How much do the electrons of Rn⁴⁺ repel?

The radon ion Rn⁴⁺ has 82 electrons and a fixed nucleus, with H = Σᵢ(−½∇ᵢ² − 86/rᵢ) + W (continuum, nonrelativistic, atomic units), where W sums 1/rᵢⱼ over 3321 pairs. Bound ⟨W⟩ and ⟨Σ1/rᵢ⟩ in an exact ground state, of energy E.

Bounds are rounded outwards (lower ones down, upper ones up). The gap and percentages come from the printed numbers.

The Hartree–Fock determinant [Xe] 4f¹⁴ 5d¹⁰ 6s² 6p² ³P gives E ≤ −21863. So for any number t, a lower bound L on H + tW gives, in the ground state, t⟨W⟩ ≥ L − E ≥ L + 21863. Smearing the 82 electrons to Gaussians of width s lowers their repulsion, and their difference from a screening charge (charges q shaped like exp(−r²/a²)) has a positive Coulomb energy. Dropping that square gives Onsager's inequality W ≥ Σᵢu(rᵢ) − D, with u(r) = maxₛ[Σq erf(r/√(a² + s²))/r − 1/(√(2π)s)] and D = ΣΣqq′/√(π(a² + a′²)). That leaves independent electrons, whose lowest levels we add up. At t = 0, (q, a) = (3.8, 0.025), (15.2, 0.091), (36.2, 0.29), (25.8, 0.85) gives D ≤ 8446.24 (the unrounded sum of self-energies near 230, 1013, 1803, 312 and cross terms near 691, 533, 130, 2043, 518, 1173). At a few radii, with one term for each Gaussian and the smeared electron's self-energy last, adding the terms as rounded:

r | best s | u(r) | screened charge 86 − ru
0.01 | 0.013 | 146 + 186 + 141 + 34 − 31 = 476 | 81.2
0.03 | 0.017 | 106 + 179 + 140 + 34 − 23 = 436 | 72.9
0.1 | 0.036 | 38.0 + 129.4 + 134.5 + 34.1 − 11.1 = 324.9 | 53.5
0.3 | 0.086 | 12.7 + 50.6 + 101.3 + 32.7 − 4.6 = 192.7 | 28.2
1 | 0.31 | 3.80 + 15.20 + 36.17 + 22.75 − 1.29 = 76.63 | 9.4
3 | 1.2 | 1.27 + 5.06 + 12.06 + 8.57 − 0.33 = 26.63 | 6.1

Lower bounds on the filled levels of −½∇² − 86/r + u are 1s² −3236.74, 2s² −557.96, 2p⁶ −540.07, 3s² −139.39, 3p⁶ −130.42, 3d¹⁰ −113.23, 4s² −34.85, 4p⁶ −30.74, 4d¹⁰ −23.01, 4f¹⁴ −12.41, 5s² −8.43, 5p⁶ −6.91, 5d¹⁰ −4.29, 6s² −2.63, 6p² −2.21, so E ≥ −13792.30 − 8446.24 ≥ −22239. That gap, 376 or 1.7% of the upper bound's size, gets divided by t, so t can't be small, while a large t distorts the atom.

The ground state's kinetic energy is |E| (virial theorem), so rescaling it gives the sharper 2|E| − t⟨W⟩ ≤ 2√(|E||L|). As |E| − √(|E||L|) grows with |E| here, 21863 may stand for |E|. The table shows both versions.

t | L | ⟨W⟩, plain | ⟨W⟩, rescaled
−1 | −32839 | ≤ 10976 | ≤ 9864
−0.7 | −29145 | ≤ 10403 | ≤ 9657
−0.5 | −26917 | ≤ 10108 | ≤ 9583
−0.3 | −24885 | ≤ 10074 | ≤ 9748
−0.2 | −23946 | ≤ 10415 | ≤ 10179
−0.15 | −23497 | ≤ 10894 | ≤ 10698
−0.07 | −22808 | ≤ 13500 | ≤ 13358
0.07 | −21700 | ≥ 2328 | ≥ 2332
0.15 | −21130 | ≥ 4886 | ≥ 4928
0.2 | −20800 | ≥ 5315 | ≥ 5381
0.3 | −20196 | ≥ 5556 | ≥ 5666
0.5 | −19190 | ≥ 5346 | ≥ 5520
0.7 | −18403 | ≥ 4942 | ≥ 5155

At t = −0.5, with u and D multiplied by 0.5, (q, a) = (2.6, 0.02), (10.6, 0.067), (31.1, 0.18), (37.5, 0.43) gives 0.5D ≤ 5623.40 (the unrounded sum of self-energies near 67.4, 335, 1072, 652 and cross terms near 222, 252, 128, 968, 515, 1412) and, per electron, the lower bounds 1s² −3430.24, 2s² −708.21, 2p⁶ −698.27, 3s² −248.42, 3p⁶ −242.79, 3d¹⁰ −232.02, 4s² −113.07, 4p⁶ −109.99, 4d¹⁰ −104.11, 4f¹⁴ −95.89, 5s² −62.55, 5p⁶ −60.90, 5d¹⁰ −57.80, 5f⁴ −53.61, so H + tW ≥ −21292.88 − 5623.40 ≥ −26917. Hence ⟨W⟩ ≤ 2(21863 − √(21863 × 26917))/(−0.5) ≤ 9583.

At t = 0.3, with u and D multiplied by 1.3, (q, a) = (4.2, 0.027), (15.9, 0.1), (29.8, 0.33), (17.3, 0.99) gives 1.3D ≤ 7956.11 (the unrounded sum of self-energies near 339, 1311, 1396, 157 and cross terms near 946, 554, 108, 2016, 406, 725) and, per electron, the lower bounds 1s² −3168.94, 2s² −512.13, 2p⁶ −490.23, 3s² −113.84, 3p⁶ −103.56, 3d¹⁰ −83.90, 4s² −21.28, 4p⁶ −17.11, 4d¹⁰ −9.49, 5s² −1.78, 5p⁶ −0.67, 28 at the edge of the continuum −0.01, so H + tW ≥ −12239.54 − 7956.11 ≥ −20196. Hence ⟨W⟩ ≥ 2(21863 − √(21863 × 20196))/0.3 ≥ 5666.

So 5666 ≤ ⟨W⟩ ≤ 9583, around the determinant's 8115. The width is 48% of that value and 10 times the energy gap, and rescaling removed 13% of the plain interval. The virial theorem also gives 86⟨Σ1/rᵢ⟩ = ⟨W⟩ + 2|E|, so ⟨Σ1/rᵢ⟩ is between (5666 + 43726)/86 ≥ 574 and (9583 + 44478)/86 ≤ 629. The determinant has 2 × 85.5 + 2 × 20.2 + 6 × 20.2 + 2 × 7.9 + 6 × 7.9 + 10 × 7.8 + 2 × 3.5 + 6 × 3.4 + 10 × 3.3 + 14 × 3.0 + 2 × 1.6 + 6 × 1.5 + 10 × 1.2 + 2 × 0.6 + 2 × 0.6 ≈ 603, subshell by subshell. The ratio of repulsion to nuclear attraction, ⟨W⟩/(⟨W⟩ + 2|E|), lies between 0.112 and 0.180.